Free energy of the spin-½ Heisenberg antiferromagnet on the trellis lattice with two types of bond at T = 3

The infinite trellis lattice has sites A and B in each cell (x,y). With a bare letter meaning cell 0, the bonds of type 1 are the translates of A–B, A–B(−1,0) and A–B(0,−1); those of type 2 are the translates of A–A(1,0) and B–B(1,0). Each site has Pauli matrices σ = (X, Y, Z), and H is the sum of σᵢ·σⱼ over bonds of type 1 and (1/4) σᵢ·σⱼ over bonds of type 2. Bound f = −T ln tr e^(−H/T) per site.

Bounds are rounded outwards (lower ones down, upper ones up). Gaps and their scale Δ come from the printed numbers, and Δ is rounded up.

Cover the lattice with copies of a tile of N sites. The product of their Gibbs states gives Nf ≤ −T ln tr e^(−H_tile/T) + ⟨cut bonds⟩ (Gibbs–Bogoliubov). For a lower bound, put bonds related by H's symmetries in one class, and divide each coupling in the tile by the share of its class that the tiles keep. H is then the mean of that tiling's symmetric images, and as f is concave in H, Nf is at least the scaled tile's free energy.

The tile 1 = A, 2 = B has these levels.
total spin 0: −3
total spin 1: 1
The trace is e^(1) + 3e^(−1/3) ≈ 4.8679, and the cut bonds average zero, so f ≤ −2.3739. It lacks a class of bond, and so gives no lower bound.

The tile 1 = B(−1,0), 2 = A, 3 = B, 4 = A(1,0), repeated by (2,0) and (0,1), has these levels.
total spin 0: (−7 − 2√7)/2, (−7 + 2√7)/2
total spin 1: −7/2, −3/2, 3/2
total spin 2: 7/2
The trace is e^(2.0486) + 3e^(7/6) + 3e^(1/2) + e^(0.2847) + 3e^(−1/2) + 5e^(−7/6) ≈ 27.043, so f ≤ −2.4730.

The tile 1 = B(−1,−1), 2 = A(0,−1), 3 = B(0,−1), 4 = A(−1,0), 5 = B(−1,0), 6 = A, repeated by (3,0) and (1,1), has these levels.
total spin 0: the characteristic polynomial has the factor 8E³ + 84E² − 90E − 681, and the levels are −10.812, −13/2, −2.654, −5/2, 2.966
total spin 1: the characteristic polynomial has the factor 16E⁴ + 160E³ − 8E² − 2040E − 23, and the levels are −8.140, (−3 − 2√17)/2, −4.989, −9/2, −7/2, −0.011, 3/2, (−3 + 2√17)/2, 3.140
total spin 2: −3/2, −1/2, 1/2, 7/2, 9/2
total spin 3: 13/2
With them unrounded, the trace is e^(3.60) + 3e^(2.71) + e^(13/6) + 3e^(1.87) + 3e^(1.66) + … ≈ 183.25, so f ≤ −2.6054. Scaling 1–2, 2–3, 1–4, 4–5, 3–6, 5–6 by 3/2 and 1–3, 4–6 by 3 makes the trace e^(5.23) + 3e^(3.97) + e^(7/2) + 3e^(3.06) + 6e^(5/2) + … ≈ 569.0, so f ≥ −3.1720.

These are the bounds from the tiles found to keep the most squared coupling, with times that leave out that search.
N | bonds kept | f ≥ | f ≤ | time
2 | 1 of 5 | – | −2.3739 | <0.01 s
4 | 5 of 10 | – | −2.4730 | <0.01 s
6 | 8 of 15 | −3.1720 | −2.6054 | 0.02 s
8 | 12 of 20 | −3.1870 | −2.5907 | 0.04 s
10 | 17 of 25 | −3.0943 | −2.6397 | 0.2 s

Now order the sites by y, then x, then letter. Give each a shield, a few earlier sites, and let h be its bonds to earlier sites. By strong subadditivity, f is at least the mean over sites of ⟨h⟩ − T[S(site and shield) − S(shield)]. Each term alone is at least −T ln λmax(R), where R is e^(−h/T) traced over the site.
A has the earlier neighbours B(−1,0), A(−1,0), B(0,−1), and R has eigenvalues 2.022 (×2), 2.946 (×2), 3.390 (×4). Its shield then grows by B(1,−1), B(2,−1), B(3,−1).
B has the earlier neighbours A, B(−1,0), and R has eigenvalues 2.257, 2.526 (×3). Its shield then grows by B(1,−1), B(2,−1), B(3,−1), B(−2,0).
So −(3/2) ln(3.390 × 2.526) gives f ≥ −3.23. The Markov entropy decomposition instead minimizes that mean over density matrices that agree wherever their images under H's symmetries overlap, with shields grown to k sites. Its gap to the best tiling's f ≤ −2.6397 is given relative to Δ = 0.779, the most that the best lower bound lets f lie below −T ln 2.
k | unknown averages | f ≥ | gap/Δ | time
2 | 9 | −2.9663 | 42% | 0.09 s
3 | 14 | −2.8628 | 29% | 0.07 s
4 | 44 | −2.8581 | 28% | 0.1 s
5 | 169 | −2.8580 | 28% | 0.6 s
6 | 685 | −2.8580 | 28% | 6 s

These are some uncertified averages in the density matrices that attain those bounds, with a dash where none of them holds the sites.
average | k = 2 | k = 3 | k = 6
⟨XX⟩ on A, B | −0.340 | −0.301 | −0.305
⟨XX⟩ on A, B(0,−1) | −0.428 | −0.387 | −0.385
⟨XX⟩ on A, A(1,0) | 0.029 | −0.007 | 0.010
⟨ZZ⟩ on B(−1,0), B(0,−1) | 0.301 | 0.088 | 0.087
⟨ZZ⟩ on A(−1,0), B(0,−1) | −0.080 | 0.022 | −0.006
⟨ZZ⟩ on B(−1,0), B(1,−1) | – | −0.343 | −0.004

For comparison, the high-temperature series −T ln 2 − (75/32)T⁻¹ − (49/64)T⁻² + (4133/1024)T⁻³ is no bound. It is set beside the bounds on f here.
T | k = 5 ≥ | tiles ≤ | series
12 | −8.518 | −8.463 | −8.516
6 | −4.560 | −4.450 | −4.552
3 | −2.858 | −2.639 | −2.796
3/2 | −2.394 | −1.981 | −1.747
3/4 | −2.428 | −1.827 | 4.561